Effective mass along ∇x from the ground state's density, in a simple cubic lattice with space group Pn3̄

In the infinite continuum, H = −∇² + (∇²√ρ)/√ρ has ground state √ρ, where

ρ = 1 − 0.08 C₁ + 0.5 C₂ + 0.15 C₃
C₁ = cos(x + y) − cos(x − y) + cyclic
C₂ = cos x cos y cos z
C₃ = cos(3x + z) − cos(3x − z) + cyclic

For small k along ∇x the lowest band is φ|k|². Bound φ = m/m*, which is also a mean-field condensate's superfluid fraction at this density. “+ cyclic” adds the two images, under x → y → z → x, of all the terms before it in its sum.

Bounds and percentage ranges are rounded outwards (lower limits down, upper ones up). Percentages come from the printed numbers.

For periodic u, the state √ρ exp(iκ(x + u)) has energy κ²J, where J = ⟨ρ|∇(x + u)|²⟩ is a mean over the cell. The best u is exact to order κ², so φ = min J. Subdividing the cell proves 0.07 ≤ ρ ≤ 2.39, so φ ≥ 0.07. By Cauchy–Schwarz, any conserved current also gives a lower bound. A uniform one gives φ ≥ 1/⟨1/ρ⟩ ≥ 0.83, and straight streamlines (Leggett) the mean of each line's harmonic mean, φ ≥ 0.89. At fixed x, ρ averages to 1, so no u(x) improves on φ ≤ 1.

Any u has a residual r = ∇·ρ∇(x + u), and correcting it would lower J by exactly ⟨r (−∇·ρ∇)⁻¹ r⟩. Replacing ρ there by its extremes puts the minimum between J − R/0.07 and J − R/2.39, where R = ⟨r (−∇²)⁻¹ r⟩. These 35 waves are needed, with −∇²f = tf:

wave | t | mean square
f₁ = cos x sin y | 2 | 1/4
f₂ = cos x sin z | 2 | 1/4
f₃ = sin x cos y cos z | 3 | 1/8
f₄ = cos 3x sin z | 10 | 1/4
f₅ = cos x sin 3y | 10 | 1/4
f₆ = sin 2x | 4 | 1/2
f₇ = sin 2y cos z | 5 | 1/4
f₈ = cos y sin 2z | 5 | 1/4
f₉ = sin 2x sin y sin z | 6 | 1/8
f₁₀ = cos x cos 2y sin z | 6 | 1/8
f₁₁ = cos x sin y cos 2z | 6 | 1/8
f₁₂ = sin 2x cos 2y | 8 | 1/4
f₁₃ = sin 2x cos 2z | 8 | 1/4
f₁₄ = cos 2x sin 2y cos z | 9 | 1/8
f₁₅ = cos 2x cos y sin 2z | 9 | 1/8
f₁₆ = sin x sin 2y sin 2z | 9 | 1/8
f₁₇ = cos 3x sin y | 10 | 1/4
f₁₈ = cos x sin 3z | 10 | 1/4
f₁₉ = sin 2x cos 2y cos 2z | 12 | 1/8
f₂₀ = cos 3x sin y cos 2z | 14 | 1/8
f₂₁ = sin 2x sin 3y sin z | 14 | 1/8
f₂₂ = cos x cos 2y sin 3z | 14 | 1/8
f₂₃ = sin 4x | 16 | 1/2
f₂₄ = sin 4y cos z | 17 | 1/4
f₂₅ = sin 4x sin y sin z | 18 | 1/8
f₂₆ = cos x sin y cos 4z | 18 | 1/8
f₂₇ = sin 4x cos 2z | 20 | 1/4
f₂₈ = sin 2x cos 4y | 20 | 1/4
f₂₉ = cos 4x cos y sin 2z | 21 | 1/8
f₃₀ = cos 2x sin 4y cos z | 21 | 1/8
f₃₁ = sin x sin 2y sin 4z | 21 | 1/8
f₃₂ = sin 4x sin 3y sin z | 26 | 1/8
f₃₃ = cos 3x sin y cos 4z | 26 | 1/8
f₃₄ = sin 6x | 36 | 1/2
f₃₅ = sin 6x cos 2z | 40 | 1/4

∇x·∇C₁ = −2 f₁ − 2 f₂, ∇x·∇C₂ = −f₃ and ∇x·∇C₃ = −6 f₄ − 2 f₅. So u = 0 has r = 0.16 f₁ + 0.16 f₂ − 0.5 f₃ − 0.9 f₄ − 0.3 f₅ and R = 0.16²×(1/4)/2 + 0.16²×(1/4)/2 + 0.5²×(1/8)/3 + 0.9²×(1/4)/10 + 0.3²×(1/4)/10 ≈ 0.03932, giving 0.438 ≤ φ ≤ 0.984, which gains nothing from below. Next vary u in f₁, f₂, f₃ and f₄.

−∇·(C₁∇f₁) = −f₂ − f₆ − 3 f₉ + 3 f₁₀ + 2 f₁₂
−∇·(C₂∇f₁) = (1/2) f₇ + f₁₄
−∇·(C₃∇f₁) = f₉ − f₁₈ + 3 f₂₂ − 5 f₂₅ + 3 f₂₈
−∇·(C₁∇f₂) = −f₁ − f₆ − 3 f₉ + 3 f₁₁ + 2 f₁₃
−∇·(C₂∇f₂) = (1/2) f₈ + f₁₅
−∇·(C₃∇f₂) = f₆ + f₁₁ − 3 f₂₁ − 2 f₂₃ + 5 f₂₆ + 3 f₂₇
−∇·(C₁∇f₃) = −(3/2) f₇ − (3/2) f₈ + (5/2) f₁₄ + (5/2) f₁₅ − (5/2) f₁₆
−∇·(C₂∇f₃) = (1/4) f₆ + (1/2) f₁₂ + (1/2) f₁₃ + (3/4) f₁₉
−∇·(C₃∇f₃) = (1/2) f₇ + (1/2) f₁₄ − (1/2) f₁₅ − (1/2) f₁₆ − (5/2) f₂₄ + (7/2) f₂₉ + (7/2) f₃₀ − (7/2) f₃₁
−∇·(C₁∇f₄) = 3 f₆ + 7 f₉ − 4 f₁₃ − 9 f₁₇ + 11 f₂₀ − 6 f₂₃ − 13 f₂₅ + 7 f₂₇
−∇·(C₂∇f₄) = 2 f₁₅ + (7/2) f₂₉
−∇·(C₃∇f₄) = −7 f₂₀ + 7 f₂₁ − 13 f₃₂ + 13 f₃₃ − 9 f₃₄ + 10 f₃₅

With coefficients c₁, c₂, c₃ and c₄, J = 1 − 0.08 c₁ − 0.08 c₂ + 0.125 c₃ + 0.45 c₄ + 0.5 c₁² + 0.04 c₁c₂ + 0.5 c₂² + 0.375 c₃² + 2.5 c₄². Near its minimum, u = 0.08 f₁ + 0.08 f₂ − 0.17 f₃ − 0.09 f₄ has J ≈ 0.9632 and
r = −0.0064 f₁ − 0.0064 f₂ + 0.01 f₃ − 0.3 f₅ − 0.02515 f₆ + 0.01315 f₇ + 0.0004 f₈ − 0.1008 f₉ + 0.0192 f₁₀ + 0.0072 f₁₁ + 0.0553 f₁₂ + 0.0841 f₁₃ − 0.06125 f₁₄ + 0.00325 f₁₅ + 0.02125 f₁₆ + 0.0648 f₁₇ + 0.012 f₁₈ + 0.06375 f₁₉ − 0.1737 f₂₀ + 0.1305 f₂₁ − 0.036 f₂₂ + 0.0672 f₂₃ − 0.06375 f₂₄ + 0.1536 f₂₅ − 0.06 f₂₆ − 0.0864 f₂₇ − 0.036 f₂₈ + 0.24675 f₂₉ + 0.08925 f₃₀ − 0.08925 f₃₁ − 0.1755 f₃₂ + 0.1755 f₃₃ − 0.1215 f₃₄ + 0.135 f₃₅.
Then R ≈ 0.00510 (its largest parts being 44% from f₅, 7.1% from f₂₉ and 5.3% from f₂₀), so 0.890 ≤ φ ≤ 0.962. The best u has the symmetry of ∇x·∇ρ, and all such waves up to a cutoff give:

symmetrized waves in u | J ≤ | φ ≥ | φ ≤ | width/(1 − φ) | time
18 with t ≤ 10 | 0.961 | 0.927 | 0.960 | 77% | 0.9 ms
41 with t ≤ 18 | 0.960 | 0.937 | 0.959 | 51% | 1 ms
92 with t ≤ 32 | 0.9581 | 0.9499 | 0.9578 | 18% | 2 ms
204 with t ≤ 53 | 0.9574 | 0.9559 | 0.9574 | 3.5% | 3 ms
366 with t ≤ 78 | 0.95725 | 0.95677 | 0.95723 | 1.1% | 9 ms

So 1.04468 ≤ m*/m ≤ 1.04519. The table's percentages take 1 − φ as 0.04277. Second order in ρ − 1 gives 1 − 0.03932, which is provably too high, by 8.0% to 9.1% of 1 − φ.

Changing the modulation gives:

ρ | second order | certified φ
1 − 0.04 C₁ + 0.25 C₂ + 0.075 C₃ | 0.9902 | [0.9900, 0.9901]
1 + 0.5 C₂ + 0.15 C₃ | 0.9671 | [0.9649, 0.9650]
1 − 0.08 C₁ + 0.15 C₃ | 0.9711 | [0.9680, 0.9685]
1 − 0.08 C₁ + 0.5 C₂ | 0.9832 | [0.9829, 0.9830]